Delsarte–Yudin and Cohn–Woo three-point bounds for 33 axes on ℝP⁷ with the Riesz repulsion 1/r¹²

N = 33 undirected axes in ℝ⁸ act as classical particles. Two at an angle θ have the distance r = sin θ. The energy E sums 1/r¹² over all 528 pairs, and E₀ is its minimum.

Bounds are rounded outwards (lower ones down, upper ones up). The percentages that pairs and triples leave or close come from the printed bounds.

With t = cos²θ, a pair has f(t) = 1/(1 − t)⁶. The zonal polynomials of ℝP⁷ are P₁ = (8t − 1)/7, P₂ = (40t² − 20t + 1)/21, P₃ = (896t³ − 840t² + 180t − 5)/231, P₄ = (3840t⁴ − 5376t³ + 2240t² − 280t + 5)/429, … By the addition theorem, each structure factor S_k = 1 + (2/33) Σ_pairs P_k(t) is a sum of squares. For h = Σ c_k P_k,
E = 544.5 c₀ − 16.5 h(1) + Σ_pairs (f − h) + 16.5 Σ_(k≥1) c_k S_k,
so E₀ ≥ 544.5 c₀ − 16.5 h(1) if h ≤ f and c₁, c₂, … ≥ 0.

Where should h touch f? The uniform moments are ⟨t^j⟩ = 1/8, 3/80, … If S₁ to S_m vanished, a particle's 32 partners would have Σ t^j = 33⟨t^j⟩ − 1 = 25/8, 19/80, … up to j = m. Rule m, the Gauss or Radau quadrature for these sums, puts w partners at each root t of a polynomial. As f's derivatives are nonnegative, its Hermite interpolant there is an h ≤ f. Each has c_k ≥ 0, and proves E₀ ≥ 16.5 Σ w f. The last column is the rule's own 1 + Σ w P_(m+1)(t), which no real configuration can make negative. All entries are calculated from the unrounded t and w.
m | polynomial | t (w) | f(t) | lower bound | S_(m+1)
1 | 256t − 25 | 0.098 (32) | 1.853 | 978.1 | 0.13
At m = 2 the rule needs w = −9.1 at t = 0. Rule 1 has S₃ = 1.7, S₄ = 0.58, S₅ = 1.2, S₆ = 1.0, S₇ = 0.93, and nothing negative up to k = 12, so by duality those degrees add nothing.

The tangent at t = 0.1 is, to 4 decimals,
h = 1.8817 + 12.5445(t − 0.1)
= 0.6272 + 12.5445t
= 2.1953 + 10.9764 P₁.
Here f − h = (t − 0.1)² f⁽²⁾(ξ)/2 ≥ 0, h(1) = 13.1717 and E₀ ≥ 978.

Rule 1 needs equiangular axes with Σ_z (x·z)(z·y) = (33/8) x·y. Among the 31 triangles on a pair, positive minus negative products of cosines would number (17/8)/√t = 6.8, so 18.9 would be positive, which isn't an integer. About one particle, each of its partners would see others at azimuthal cosines 0.238 (×18.9), −0.455 (×12.1), so (from the unrounded values) their structure factors on S⁶ would start 0, 0, 0.18, 0.11, 2.05, 1.63.

For three distinct particles x, y, z let u = x·y, v = x·z, p = y·z − uv and q = (1 − u²)(1 − v²). The zonal polynomials of the azimuths about x become Q₀ = 1, Q₁ = p, Q₂ = (7p² − q)/6, Q₃ = (3p³ − pq)/2, Q₄ = (33p⁴ − 18p²q + q²)/16, Q₅ = (143p⁵ − 110p³q + 15pq²)/48, … Averaged over triples, for i, j of the parity of k, M_k[i, j] = 31⟨u^i v^j Q_k⟩ + ⟨u^(i+j) (1 − u²)^k⟩ is positive semidefinite, by the same addition theorem, and the Gram determinant requires q ≥ p². A semidefinite program adds this up to total degree D, and interval arithmetic verifies its bound.
D | moments | nearest shells t (w) with w > 0.06, uncertified | lower bound | seconds
8 | 14 | 0.1 (32) | no gain | 0.3
12 | 33 | 0.1 (32) | no gain | 0.3
16 | 63 | 0.1 (32) | no gain | 2.8
20 | 107 | 0.1 (32) | no gain | 3.1

The best of 1000 numerical descents has, numerically, 5 kinds of site (12 + 8 + 6 + 6 + 1), with t from 0.036 to 0.158. Its verified energy gives 978.1 ≤ E₀ ≤ 998.4. Pairs alone leave 2.0% of the upper bound. Triples close 0% of that at D = 8, 0% at D = 12, 0% at D = 16 and 0% at D = 20, leaving 2.0%.